Forces and potentials from energy bounds for ¹A₁, ³B₂ and ¹B₂ in He₂H₃⁵⁺ (zigzag, R = 1.5 bohr)

Two electrons move in the continuum around fixed nuclei: H(1), He(1), H(2), He(2) and H(3) form a planar zigzag with bonds R and angles of 120°, where R = 1.5. In atomic units Ĥ = h₁ + h₂ + 1/r₁₂, with h = −∇²/2 − 1/r_H(1) − 2/r_He(1) − 1/r_H(2) − 2/r_He(2) − 1/r_H(3). Energies omit the nuclear repulsion, 4·2/1.5 + 2·1/2.598 + 4/2.598 + 2·2/3.969 + 1/5.196 ≈ 8.843. The point group is C2v, with H(1) at (0, −2.60, −0.43), He(1) at (0, −1.30, 0.32) and H(2) at (0, 0, −0.43) and the others placed by symmetry. In each of the sectors ¹A₁ (totally symmetric), ³B₂ (transforming like y) and ¹B₂, the levels are E₀ ≤ E₁ ≤ …, with each multiplet counted once. What does an enclosure of E₀ prove about the exact state?

Bounds are rounded outwards (lower ones and ρ down, upper ones up), and the factor 2λ + 2c − s is rounded up. Relative widths come from the printed numbers.

Certified lower bounds on the levels of h include −4.516 (1a₁), −4.286 (1b₂), −3.129 (2a₁) and −2.528 (2b₂). Their sums bound the levels of Ĥ, as the repulsion is positive. Bazley's projection, 1/r₁₂ ≥ (Q r₁₂ Q)⁻¹ with Q spanned by the pairs of 27 orbitals, restores part of it:

sector | some low configurations without repulsion | Bazley's E₀ ≥ | Bazley's E₁ ≥
¹A₁ | (1a₁)² −9.032, (1b₂)² −8.572, 1a₁ 2a₁ −7.645 | −8.459 | −7.740
³B₂ | 1a₁ 1b₂ −8.802, 1b₂ 2a₁ −7.415, 1a₁ 2b₂ −7.044 | −8.391 | −6.900
¹B₂ | 1a₁ 1b₂ −8.802, 1b₂ 2a₁ −7.415, 1a₁ 2b₂ −7.044 | −7.824 | −6.782

A normalized ψ of K correlated Gaussians has λ = ⟨Ĥ⟩ and r = (Ĥ − λ)ψ. Even with half its kinetic energy, h is certified to stay above −7.7. So with T the electrons' kinetic energy and any s > 0, Ĥ + c ≥ (T + s)/2 for c = 15.4 + s/2. Given ρ ≤ E₁ and μ ≥ ⟨r|(Ĥ + c)⁻¹|r⟩, the weighted Temple inequality bounds λ − E₀ by ε = μ(ρ + c)/(ρ − λ). Where Bazley's bound on E₀ is closer, ε is the distance to that. The part χ of ψ orthogonal to the exact state lies above ρ and has ⟨χ|Ĥ − E₀|χ⟩ ≤ ε, so ‖χ‖² ≤ b = ε/(ρ − λ) and ⟨χ|T|χ⟩ ≤ τ = 2ε + (2λ + 2c − s)b. By hydrogen's inequality ⟨χ|1/r|χ⟩ ≤ ‖χ‖‖∇χ‖, its 1/r₁₂ is at most √(bτ), and its Σ1/r over both electrons twice that. For an operator A ≥ 0, √⟨A⟩ obeys the triangle inequality, so the exact mean lies between the two values (√⟨ψ|A|ψ⟩ ± √⟨χ|A|χ⟩)², once the larger is divided by 1 − b. Each step is rounded outwards, with μ covering the rounding of λ, and each ± has one more unit in its last digit for the rounding of the root before it.

¹A₁ has ρ = −7.74, s = 2 and c = 16.4. Some smaller bases give:

K | λ | μ | ε | b | τ | √(T in ψ) ± √τ | exact T
32 | −8.4412 | 0.00296 | 0.0178 | 0.0254 | 0.390 | 1.923 ± 0.626 | [1.6, 6.7]
64 | −8.44233 | 0.000461 | 0.00569 | 0.00811 | 0.125 | 1.923 ± 0.355 | [2.4, 5.3]
128 | −8.442481 | 5.43×10⁻⁵ | 0.000670 | 0.000954 | 0.0147 | 1.923 ± 0.123 | [3.24, 4.20]

At K = 256 (120 s), λ = −8.4424985 and μ = 7.18×10⁻⁶. Rounding up, ε = 0.0000886, b = 0.0000886/0.7024985 = 0.000127, τ = 2·0.0000886 + 13.92·0.000127 = 0.00195 and √(bτ) = 0.000498.

A | mean in ψ | its root ± √(bound in χ) | exact mean | relative width
T | 3.69656 | 1.9226 ± 0.0443 | [3.52, 3.87] | 9.5%
1/r₁₂ | 0.46609 | 0.6827 ± 0.0225 | [0.435, 0.498] | 14%
Σ1/r_H(1) | 0.91852 | 0.9584 ± 0.0317 | [0.85, 0.99] | 15%
Σ1/r_He(1) | 2.30472 | 1.5181 ± 0.0317 | [2.20, 2.41] | 9.1%
Σ1/r_H(2) | 1.54920 | 1.2447 ± 0.0317 | [1.47, 1.63] | 10%

³B₂ has ρ = −6.9, s = 5 and c = 17.9. Some smaller bases give:

K | λ | μ | ε | b | τ | √(T in ψ) ± √τ | exact T
32 | −8.38245 | 0.00130 | 0.00855 | 0.00577 | 0.0982 | 2.008 ± 0.315 | [2.8, 5.5]
64 | −8.38296 | 0.000173 | 0.00129 | 0.000870 | 0.0148 | 2.008 ± 0.123 | [3.55, 4.55]
128 | −8.383032 | 2.02×10⁻⁵ | 0.000150 | 0.000102 | 0.00174 | 2.0081 ± 0.0419 | [3.86, 4.21]

At K = 256 (120 s), λ = −8.3830401 and μ = 3.10×10⁻⁶. Rounding up, ε = 0.0000230, b = 0.0000230/1.4830401 = 1.56×10⁻⁵, τ = 2·0.0000230 + 14.04·1.56×10⁻⁵ = 0.000266 and √(bτ) = 6.45×10⁻⁵.

A | mean in ψ | its root ± √(bound in χ) | exact mean | relative width
T | 4.03228 | 2.0081 ± 0.0165 | [3.96, 4.10] | 3.5%
1/r₁₂ | 0.405600 | 0.63687 ± 0.00805 | [0.395, 0.416] | 5.2%
Σ1/r_H(1) | 0.93613 | 0.9675 ± 0.0115 | [0.913, 0.959] | 4.9%
Σ1/r_He(1) | 2.37267 | 1.5403 ± 0.0115 | [2.337, 2.409] | 3.0%
Σ1/r_H(2) | 1.45797 | 1.2075 ± 0.0115 | [1.430, 1.486] | 3.8%

¹B₂ has ρ = −6.782, s = 5 and c = 17.9. Some smaller bases give:

K | λ | μ | ε | b | τ | √(T in ψ) ± √τ | exact T
32 | −7.7279 | 0.00348 | 0.0410 | 0.0434 | 0.749 | 1.786 ± 0.867 | [0.8, 7.4]
64 | −7.72942 | 0.000594 | 0.00698 | 0.00737 | 0.128 | 1.786 ± 0.359 | [2.0, 4.7]
128 | −7.729658 | 7.25×10⁻⁵ | 0.000851 | 0.000899 | 0.0156 | 1.786 ± 0.126 | [2.75, 3.66]

At K = 256 (120 s), λ = −7.729684 and μ = 1.17×10⁻⁵. Rounding up, ε = 0.000138, b = 0.000138/0.947684 = 0.000146, τ = 2·0.000138 + 15.35·0.000146 = 0.00252 and √(bτ) = 0.000607.

A | mean in ψ | its root ± √(bound in χ) | exact mean | relative width
T | 3.19033 | 1.7861 ± 0.0503 | [3.01, 3.38] | 12%
1/r₁₂ | 0.92897 | 0.9638 ± 0.0248 | [0.881, 0.978] | 10%
Σ1/r_H(1) | 0.92257 | 0.9605 ± 0.0350 | [0.85, 1.00] | 16%
Σ1/r_He(1) | 2.09293 | 1.4467 ± 0.0350 | [1.99, 2.20] | 10%
Σ1/r_H(2) | 1.63210 | 1.2775 ± 0.0350 | [1.54, 1.73] | 12%

The total energy E is E₀ ∈ [λ − ε, λ] plus the centres' own [8.8430, 8.8431]. The virial theorem gives the force on a uniform stretch, −R dE/dR = E + ⟨T⟩:

state | E | E + ⟨T⟩ | dE/dR | the frame tends to
¹A₁ | [0.4004, 0.4007] | [3.9204, 4.2707] | [−2.85, −2.61] | expand
³B₂ | [0.4599, 0.4601] | [4.4199, 4.5601] | [−3.041, −2.946] | expand
¹B₂ | [1.1131, 1.1135] | [4.1231, 4.4935] | [−3.00, −2.74] | expand

The exact means are ordered (with chains of overlapping ones in braces) as follows.
T: ¹B₂ < ¹A₁ < ³B₂
1/r₁₂: ³B₂ < ¹A₁ < ¹B₂
Σ1/r_H(1): {¹A₁, ¹B₂, ³B₂}
Σ1/r_He(1): {¹B₂, ¹A₁, ³B₂}, where ¹B₂ lies below ³B₂
Σ1/r_H(2): {³B₂, ¹A₁, ¹B₂}, where ³B₂ lies below ¹B₂